Bounding an observable with 2-RDM conditions: 8 electrons in 7 orbitals of the molecule C1CNSC1 with its C5–H11 and C5–H12 bonds stretched to 1.75 Å

The molecule C₃H₇NS (SMILES C1CNSC1, with its heavy atoms numbered from the left), with its C5–H11 and C5–H12 bonds stretched from 1.09 to 1.75 Å. Bond lengths in Å: S–C5 1.85. We keep 8 electrons in 7 atom-centred combinations of RHF/6-31G* orbitals, and freeze the other 40. They are 1 = sp(S→C5), 2 = sp(C5→S), 3 = sp(S), 4 = sp(C5→H11), 5 = s(H11), 6 = sp(C5→H12), 7 = s(H12).

H = Σ h_pq E_pq + ½ Σ (pq|rs)(E_pq E_rs − δ_qr E_ps), where E_pq = a_p†a_q + b_p†b_q, and a and b annihilate up and down electrons. Our bounds are for this finite model, defined by these rounded integrals, with h_pq = h_qp, (pq|rs) = (qp|rs) = (rs|pq) and all others zero. Repulsion integrals under 5 were replaced by their mean field. All energies are in millihartree.
h11 = −2754, h22 = −3141, h33 = −2776, h44 = −2894, h55 = −2088, h66 = −2893, h77 = −2084, h12 = −377, h13 = −315, h14 = −12, h15 = −16, h16 = −16, h17 = −16, h23 = −18, h24 = −112, h25 = −18, h26 = −113, h27 = −19, h34 = 5, h35 = −3, h36 = −1, h37 = −2, h45 = −118, h46 = −61, h47 = −15, h56 = −10, h57 = −9, h67 = −119
(11|11) = 585, (11|22) = 413, (11|33) = 458, (11|44) = 305, (11|55) = 197, (11|66) = 306, (11|77) = 198, (22|22) = 759, (22|33) = 280, (22|44) = 574, (22|55) = 272, (22|66) = 574, (22|77) = 271, (33|33) = 578, (33|44) = 226, (33|55) = 169, (33|66) = 227, (33|77) = 171, (44|44) = 688, (44|55) = 352, (44|66) = 559, (44|77) = 270, (55|55) = 675, (55|66) = 270, (55|77) = 180, (66|66) = 687, (66|77) = 352, (77|77) = 675
(12|12) = 17, (13|13) = 59, (23|23) = 6, (24|24) = 53, (26|26) = 53, (45|45) = 9, (46|46) = 50, (67|67) = 9
(11|12) = 35, (11|13) = 60, (11|14) = −17, (11|15) = −7, (11|16) = −16, (11|17) = −7, (11|24) = 7, (11|26) = 7, (11|45) = −5, (11|46) = −15, (11|67) = −5, (22|12) = 30, (22|13) = 53, (22|23) = −34, (22|24) = 17, (22|25) = 6, (22|26) = 17, (22|27) = 6, (22|45) = −22, (22|46) = −18, (22|47) = 6, (22|56) = 6, (22|67) = −22, (33|12) = −5, (33|13) = −18, (33|14) = −9, (33|16) = −9, (33|23) = 15, (33|24) = 8, (33|26) = 9, (33|46) = −10, (44|13) = 37, (44|14) = 15, (44|16) = 10, (44|23) = −26, (44|24) = 28, (44|26) = −13, (44|27) = 6, (44|45) = −11, (44|46) = 22, (44|47) = 6, (44|67) = −20, (55|12) = 5, (55|13) = 19, (55|14) = 9, (55|23) = −8, (55|24) = 18, (55|26) = −10, (55|46) = 12, (55|47) = 5, (55|56) = −11, (66|13) = 36, (66|14) = 10, (66|16) = 14, (66|23) = −26, (66|24) = −13, (66|25) = 6, (66|26) = 29, (66|45) = −21, (66|46) = 22, (66|56) = 6, (66|67) = −11, (77|13) = 18, (77|16) = 9, (77|23) = −8, (77|24) = −10, (77|26) = 19, (77|46) = 13, (77|47) = −11
(12|13) = 16, (12|46) = −5, (13|23) = −12, (24|26) = −7, (26|27) = −5

We want two-sided bounds on A = E64, the bond order between sp(C5→H11) and sp(C5→H12), in the lowest singlet. Which conditions matter for it? The variational 2-RDM (two-electron reduced density matrix) lower bound, or bootstrap, is a semidefinite program. Its unknowns are the one- and two-body moments (expectation values), and it minimizes ⟨H⟩ under conditions that the true state meets. The moments that it finds, the minimizer, need not be those of any state. They can be taken real, and averaged over spin rotations. We start with the sum rules ⟨N⟩ = 8, ⟨E_pq N⟩ = 8⟨E_pq⟩ and ⟨S²⟩ = 0, and with ⟨O†O⟩ ≥ 0 for every O that removes two electrons (the P condition), adds two (Q) or moves one (G). To bound A, we minimize ⟨A⟩ or ⟨−A⟩ instead, with the ceiling ⟨H⟩ ≤ −13795.55, which is just above the energy of the trial state. At each step we try further conditions, going on to larger ones, up to a limit, if none gains much. We shortlist them by their results, and from that list keep the cheapest that narrows the range at least nine tenths as much as the best. Tables also give the gain in the energy bound.

For orbital 1, say, α1 = a1†a1, β1 = b1†b1, α1′ = 1 − α1, n1 = E11, m1 = 2 − n1, q1 = n1 − 1, S1 is its spin, and s1 projects on single occupation. A configuration lists the number of electrons in each orbital. We compare with a trial state, here the lowest singlet eigenvector, at −13795.559. Its main configurations, with their weights rounded down, are 1121111 29.3%, 0221111 10.3%, 2021111 9.3%, 1121102 5.8%, 1120211 5.8%, 1122011 5.8%. Numbers are computed in floating point unless they are called proved. Proved bounds are rounded outwards. Unproved energies and gains can be off by 1 in their last digit, as we round them so that they add up. Working uses the printed numbers, an expectation value given without working uses the unrounded moments, and a 0 may be a small number rounded.

The trial state has ⟨A⟩ = 0.1238. Adding λA to H, made Hermitian, would change its energy by λ⟨A⟩ − ½χλ² to second order, with χ = 1.19 per hartree. So actual states with a small extra energy g can shift ⟨A⟩ by about √(2χg). P, Q and G bound the energy by −13802.449, which is g = 6.899 below the ceiling, and that suggests a range of ±0.1281. Diagonalizing H + λA for all λ shows that actual singlet states within that g shift it by −0.1247 and +0.1322 at most.

Step 1. The range is 0.0000 to 0.2605, a width of 0.2605. We always look at the end that is further from the trial state's value. Here that is the upper end, the minimizer of ⟨−A⟩. We show a few of the moments, rounded, in units of 10⁻⁴. We mostly pick ones that differ a lot from the trial state's, or that A or a test below depends on.
moment | meaning | trial state | minimizer
s7 | s(H12) singly occupied | 7113 | 7204
S5·S6 | spin correlation of s(H11) and sp(C5→H12) | −269 | 13
S5·S7 | spin correlation of s(H11) and s(H12) | 152 | −433
E64 | an electron from sp(C5→H11) to sp(C5→H12) | 1238 | 2605
E75 | an electron from s(H11) to s(H12) | −1017 | −2073
E21E64 | electrons from sp(S→C5) to sp(C5→S) and from sp(C5→H11) to sp(C5→H12) | 1206 | 2677
E64E76 | electrons from sp(C5→H11) to sp(C5→H12) and from sp(C5→H12) to s(H12) | 1069 | 2143
Against the trial state, the minimizer changes the terms of H that move no electrons by −2.42. Among the others, it saves most on moving an electron from sp(C5→H11) to sp(C5→H12) (−17.88).

In the first two steps we search separately for broken equations ⟨[H, E_pq]⟩ = 0, and may reserve a numbered test for one of them, even if other kinds of test promise more. To find the other numbered tests, we scan thousands of simple inequalities at the minimizer, and pick a few that it breaks, favouring short ones with a large estimated gain. For contrast, we sometimes add one that it meets.

(1) An eigenstate's energy doesn't change to first order when sp(C5→H11) is rotated into s(H12), so ⟨[H, E74]⟩ = 0. We write out the commutator's largest terms, with the moments as plain numbers, and add the others last.
⟨[H, E74]⟩ = ⟨58 E76 − 166 E64 + 177 E75 − 207 E74q6 + 418 E74m4 + 22 E76m6 − 172 E74q5 + …⟩ = 58(0.857) − 166(0.2605) + 177(−0.2073) − 207(−0.1076) + 418(−0.0514) + 22(0.4332) − 172(0.0511) + (−14.49) ≈ −43.19, which is impossible.

Erdahl's T1 condition is ⟨O†O + OO†⟩ ≥ 0 for any sum O of products of three annihilators. The three-body terms cancel.
(2) This tests the amplitude for moving an electron from sp(C5→H11) to s(H12) with the T1 operators u = a6a7b7, v = b4a6a7 and w = a4b6a7, writing (u,v) for ⟨u†v + vu†⟩.
(u,u) = ⟨α6α7β7 + α6′α7′β7′⟩ = ⟨1 − α6 − α7 − β7 + α6α7 + α6β7 + α7β7⟩ = 10000 − 4961 − 5034 − 5034 + 186 + 3486 + 1432 = 75
(v,v) = ⟨β4α6α7 + β4′α6′α7′⟩ = ⟨1 − β4 − α6 − α7 + β4α6 + β4α7 + α6α7⟩ = 10000 − 4984 − 4961 − 5034 + 2332 + 2549 + 186 = 88
(w,w) = ⟨α4β6α7 + α4′β6′α7′⟩ = ⟨1 − α4 − β6 − α7 + α4β6 + α4α7 + β6α7⟩ = 10000 − 4984 − 4961 − 5034 + 2332 + 2560 + 3486 = 3399
(u,v) = ⟨−b7†b4 + b7†b4α6 + b7†b4α7⟩ = −(−6) + (−5) + 49 = 50
(u,w) = ⟨−a6†b7†b6a4⟩ = −533
(v,w) = ⟨−a4†b6†b4a6⟩ = −88
For O = 7u − 2v + w, (O,O) = 49(75) + 4(88) + 3399 − 28(50) + 14(−533) − 4(−88) = −1084, which is impossible. The trial state gives 931.

(3) Let T = S1 + S2 + S3, the spin of sp(S→C5), sp(C5→S) and sp(S), and X = s1 − s2 − s3. If just 1 is singly occupied, X = 1 and a spin is left over, so T² ≥ ¾. Otherwise X ≤ 0. So T² ≥ ¾X.
⟨T² − ¾X⟩ = ⟨(3/2) s2 + (3/2) s3 + 2 S1·S2 + 2 S1·S3 + 2 S2·S3⟩ = (3/2)(5978) + (3/2)(26) + 2(−4454) + 2(−4) + 2(−9) = 72, so it holds. The trial state gives 121.

T2 is like T1, but for products of a creator followed by two annihilators. Braces limit O to some orbitals. Three sets in braces give the orbitals for each of O's three factors. Doublet or quartet limits O to that spin. We can ask that a few orbitals have a positive reduced density matrix, with only the electron numbers and spins that the other orbitals can complete. Its higher moments are new unknowns, shared with any other condition on those orbitals. A triangle inequality says that the probabilities of an occupation pattern on three spin orbitals and of its opposite have a nonnegative sum. The Brillouin conditions are ⟨[H, E_pq]⟩ = 0, which holds in any eigenstate.
A condition's cost is its number of Lagrange multipliers: one for an equation or inequality, and r(r + 1)/2 for each spin block with r rows, which makes 3724 for P, Q and G.
To search for good orbitals for a type of condition, we estimate the gains of many choices for the end that we look at, solve with up to three of the most promising, and list the best for that end. Other candidates may just take the orbitals of a numbered test. In all we solve with 13 conditions, and list 9.
condition | cost | energy gain | least ⟨A⟩ | greatest ⟨A⟩ | width
(1) alone | 1 | 0.000 | 0.0414 | 0.2181 | 0.1767
(2) with any coefficients | 6 | 0.038 | 0.0021 | 0.2585 | 0.2564
Brillouin conditions | 21 | 0.000 | 0.0622 | 0.2037 | 0.1415
density matrix of {1,2,3} | 105 | 0.042 | 0.0004 | 0.2601 | 0.2597
T1 on {1,2}{4,6}{2,4,6} | 115 | 0.501 | 0.0022 | 0.2543 | 0.2521
(2) for every choice of orbitals | 210 | 0.001 | 0.0000 | 0.2582 | 0.2582
quartet T2 on {2,4,6,7} | 300 | 0.974 | 0.0080 | 0.2526 | 0.2446
density matrices of {1,2,6}, {4,5,6} and {4,6,7} | 315 | 0.908 | 0.0105 | 0.2502 | 0.2397
all triangle inequalities | 728 | 0.000 | 0.0000 | 0.2605 | 0.2605
The Brillouin conditions close 0% of the energy gap, but 46% of the range. We keep the Brillouin conditions.

Step 2. We look at the upper end, the minimizer of ⟨−A⟩.
moment | meaning | trial state | minimizer
S4·S7 | spin correlation of sp(C5→H11) and s(H12) | −268 | 174
S5·S7 | spin correlation of s(H11) and s(H12) | 152 | −512
E64 | an electron from sp(C5→H11) to sp(C5→H12) | 1238 | 2037
E21E64 | electrons from sp(S→C5) to sp(C5→S) and from sp(C5→H11) to sp(C5→H12) | 1206 | 2144
E54E75 | electrons from sp(C5→H11) to s(H11) and from s(H11) to s(H12) | −1367 | −2053

(4) This tests the amplitude for moving an electron from sp(C5→H11) to s(H12) with the T2 operators u = b4†a4a5, v = b7†a4a5 and w = b2†a2a5.
(u,u) = ⟨α4β4′α5 + α4′β4α5′⟩ = ⟨β4 − α4β4 + α4α5 − β4α5⟩ = 4994 − 1612 + 143 − 3498 = 27
(v,v) = ⟨α4α5β7′ + α4′α5′β7⟩ = ⟨β7 + α4α5 − α4β7 − α5β7⟩ = 5024 + 143 − 2491 − 2635 = 41
(w,w) = ⟨α2β2′α5 + α2′β2α5′⟩ = ⟨β2 − α2β2 + α2α5 − β2α5⟩ = 5162 − 2175 + 2568 − 2739 = 2816
(u,v) = ⟨b7†b4 − b7†b4α4 − b7†b4α5⟩ = −13 − 239 − (−293) = 41
(u,w) = ⟨−a2†b4†b2a4⟩ = 163
(v,w) = ⟨−a2†b7†b2a4⟩ = −25
For O = 15u − 11v − w, (O,O) = 225(27) + 121(41) + 2816 − 330(41) − 30(163) + 22(−25) = −5118, which is impossible. The trial state gives 16530.

We solve with 11 conditions, and list 5.
condition | cost | energy gain | least ⟨A⟩ | greatest ⟨A⟩ | width
(4) alone | 1 | 0.000 | 0.0622 | 0.2035 | 0.1413
(4) with any coefficients | 6 | 0.000 | 0.0622 | 0.2035 | 0.1413
T2 on {4,6}†{4,7}{5,6} | 172 | 0.010 | 0.0634 | 0.2031 | 0.1397
doublet T1 on {1,7}{4,6}{2,4,5,6,7} | 465 | 1.890 | 0.0689 | 0.1912 | 0.1223
doublet T2 on {1,2,6}†{1,2}{1,4,6} | 561 | 0.384 | 0.0625 | 0.1997 | 0.1372
We keep doublet T1 on {1,7}{4,6}{2,4,5,6,7}.

Step 3. We look at the upper end, the minimizer of ⟨−A⟩.
moment | meaning | trial state | minimizer
S5·S6 | spin correlation of s(H11) and sp(C5→H12) | −269 | 151
S5·S7 | spin correlation of s(H11) and s(H12) | 152 | −450
E64 | an electron from sp(C5→H11) to sp(C5→H12) | 1238 | 1912
E42² | a pair from sp(C5→S) to sp(C5→H11) | −32 | −192
E75E67 | electrons from s(H11) to s(H12) and from s(H12) to sp(C5→H12) | −1351 | −1995

(5) This tests the amplitude for moving an electron from s(H11) to sp(C5→H12) with the T2 operators u = b6†a6a7, v = b5†a6a7 and w = b2†a2a7.
(u,u) = ⟨α6β6′α7 + α6′β6α7′⟩ = ⟨β6 − α6β6 + α6α7 − β6α7⟩ = 4969 − 1550 + 124 − 3503 = 40
(v,v) = ⟨β5′α6α7 + β5α6′α7′⟩ = ⟨β5 − β5α6 − β5α7 + α6α7⟩ = 5002 − 2477 − 2612 + 124 = 37
(w,w) = ⟨α2β2′α7 + α2′β2α7′⟩ = ⟨β2 − α2β2 + α2α7 − β2α7⟩ = 5165 − 2185 + 2592 − 2747 = 2825
(u,v) = ⟨b6†b5 − b6†b5α6 − b6†b5α7⟩ = −32 − 220 − (−293) = 41
(u,w) = ⟨−a2†b6†b2a6⟩ = 137
(v,w) = ⟨−a6†b2†b5a2⟩ = −35
For O = 16u − 15v − w, (O,O) = 256(40) + 225(37) + 2825 − 480(41) − 32(137) + 30(−35) = −3724, which is impossible. The trial state gives 21762.

T2′ extends T2 by letting each of its two squares add its own single annihilators, on any of the same orbitals, to O. The stability condition is ⟨[O†, [H, O]]⟩ ≥ 0 for every combination O of the E_pq, which keeps N and S and so can't lower the energy.
We solve with 20 conditions, and list 10.
condition | cost | energy gain | least ⟨A⟩ | greatest ⟨A⟩ | width
(5) alone | 1 | 0.000 | 0.0689 | 0.1910 | 0.1221
quartet T2 on {5,6,7} | 45 | 0.000 | 0.0689 | 0.1911 | 0.1222
all triangle inequalities | 728 | 0.000 | 0.0689 | 0.1912 | 0.1223
quartet T2 on {1,5,6,7}†{1,2,4,5}{2,4,5,6} | 820 | 0.591 | 0.0717 | 0.1864 | 0.1147
T1 on {1,2,4,5,6} | 875 | 0.837 | 0.0723 | 0.1844 | 0.1121
T1 on {4,6}{1,4,5,6}{2,4,5,7} | 885 | 0.882 | 0.0757 | 0.1831 | 0.1074
density matrix of {2,5,6,7} | 902 | 0.433 | 0.0722 | 0.1865 | 0.1143
density matrix of {1,2,4,6} | 902 | 1.422 | 0.0752 | 0.1768 | 0.1016
stability condition | 1225 | 0.000 | 0.0689 | 0.1912 | 0.1223
T2′ on {1,2,4,5,6,7}†{4,5}{4,5,6} | 2001 | 0.419 | 0.0729 | 0.1876 | 0.1147
We keep the density matrix of {1,2,4,6}.

Step 4. We look at the upper end, the minimizer of ⟨−A⟩.
moment | meaning | trial state | minimizer
S4·S7 | spin correlation of sp(C5→H11) and s(H12) | −268 | 51
S5·S6 | spin correlation of s(H11) and sp(C5→H12) | −269 | 62
S5·S7 | spin correlation of s(H11) and s(H12) | 152 | −295
E13 | an electron from sp(S) to sp(S→C5) | 122 | 143
E64 | an electron from sp(C5→H11) to sp(C5→H12) | 1238 | 1768

Three-positivity is ⟨O†O⟩ ≥ 0 for every O with terms of degree one and three, with the three-body moments as new unknowns.
We solve with 27 conditions, and list 10. From a long list like this one we also drop some at random, but never the best of all for that end.
condition | cost | energy gain | least ⟨A⟩ | greatest ⟨A⟩ | width
quartet T2 on {4,5,6,7} | 300 | 0.115 | 0.0781 | 0.1761 | 0.0980
T1 on {2,4,5,6,7} | 875 | 0.644 | 0.0813 | 0.1710 | 0.0897
density matrix of {1,4,5,6} | 902 | 0.808 | 0.0827 | 0.1700 | 0.0873
three-positivity on {4,5,6} | 1094 | 0.115 | 0.0769 | 0.1756 | 0.0987
stability condition | 1225 | 0.000 | 0.0752 | 0.1768 | 0.1016
quartet T2 on {2,4,5,6,7} | 1275 | 0.595 | 0.0810 | 0.1717 | 0.0907
T1 on {1,2,4,5,6,7} | 2695 | 1.221 | 0.0859 | 0.1650 | 0.0791
quartet T2 on {2,4,5,6,7}†{1,4,5,6,7}{2,4,5,6,7} | 2850 | 1.003 | 0.0844 | 0.1685 | 0.0841
T2 on {1,4,5,6,7}†{1,5,6}{4,5,6,7} | 6085 | 0.492 | 0.0809 | 0.1724 | 0.0915
all of T1 | 6958 | 1.531 | 0.0888 | 0.1618 | 0.0730
We keep all of T1.

Step 5. We look at the upper end, the minimizer of ⟨−A⟩.
moment | meaning | trial state | minimizer
S4·S7 | spin correlation of sp(C5→H11) and s(H12) | −268 | −14
S5·S6 | spin correlation of s(H11) and sp(C5→H12) | −269 | −15
S5·S7 | spin correlation of s(H11) and s(H12) | 152 | −185
E13 | an electron from sp(S) to sp(S→C5) | 122 | 136
E64 | an electron from sp(C5→H11) to sp(C5→H12) | 1238 | 1618

We solve with 16 conditions, and list 7.
condition | cost | energy gain | least ⟨A⟩ | greatest ⟨A⟩ | width
all triangle inequalities | 728 | 0.000 | 0.0888 | 0.1618 | 0.0730
T1 on {1,2,3,4,5} | 875 | 0.000 | 0.0888 | 0.1618 | 0.0730
density matrix of {2,4,5,6} | 902 | 0.218 | 0.0908 | 0.1600 | 0.0692
quartet T2 on {2,4,5,6,7} | 1275 | 0.012 | 0.0888 | 0.1617 | 0.0729
T1 on {1,2,3,4,5,6} | 2695 | 0.000 | 0.0888 | 0.1618 | 0.0730
quartet T2 on {1,2,4,5,6,7} | 4095 | 0.231 | 0.0910 | 0.1602 | 0.0692
quartet T2 | 10878 | 0.432 | 0.0928 | 0.1583 | 0.0655
We keep quartet T2.

Step 6. We look at the upper end, the minimizer of ⟨−A⟩.
moment | meaning | trial state | minimizer
S4·S6 | spin correlation of sp(C5→H11) and sp(C5→H12) | 221 | −1
S4·S7 | spin correlation of sp(C5→H11) and s(H12) | −268 | −29
S5·S7 | spin correlation of s(H11) and s(H12) | 152 | −161
E64 | an electron from sp(C5→H11) to sp(C5→H12) | 1238 | 1583
E12E64 | electrons from sp(C5→S) to sp(S→C5) and from sp(C5→H11) to sp(C5→H12) | 1203 | 1548

We solve with 7 conditions, and list 5.
condition | cost | energy gain | least ⟨A⟩ | greatest ⟨A⟩ | width
density matrices of {1,2,3}, {1,2,5}, {1,2,7} and {1,3,4} | 420 | 0.000 | 0.0928 | 0.1583 | 0.0655
T1 on {1,2,3,4,5} | 875 | 0.000 | 0.0928 | 0.1583 | 0.0655
density matrices of {2,4,5,6} and {2,4,6,7} | 1804 | 0.431 | 0.0978 | 0.1538 | 0.0560
T2′ on {2,4,5,6,7} | 10455 | 0.257 | 0.0964 | 0.1557 | 0.0593
T2 on {1,2,3,4,5,6,7}†{2,4,5,6,7}{2,4,5,6,7} | 17885 | 0.229 | 0.0962 | 0.1561 | 0.0599
We keep the density matrices of {2,4,5,6} and {2,4,6,7}.

For comparison, we add whole conditions to P, Q and G in place of ours.
condition | cost | energy gap | width | width with the Brillouin conditions too
all of T1 | 6958 | 2.230 | 0.1462 | 0.0767
all of T2′ | 74781 | 0.270 | 0.0516 | 0.0267

For the conditions that we kept, the Lagrange multipliers write A and −A as constants plus terms with nonnegative expectation values (sum-of-squares certificates, too long to print). Rounding them and the trial state, checking in exact arithmetic and rounding the result outwards proves 0.0978 ≤ ⟨A⟩ ≤ 0.1538.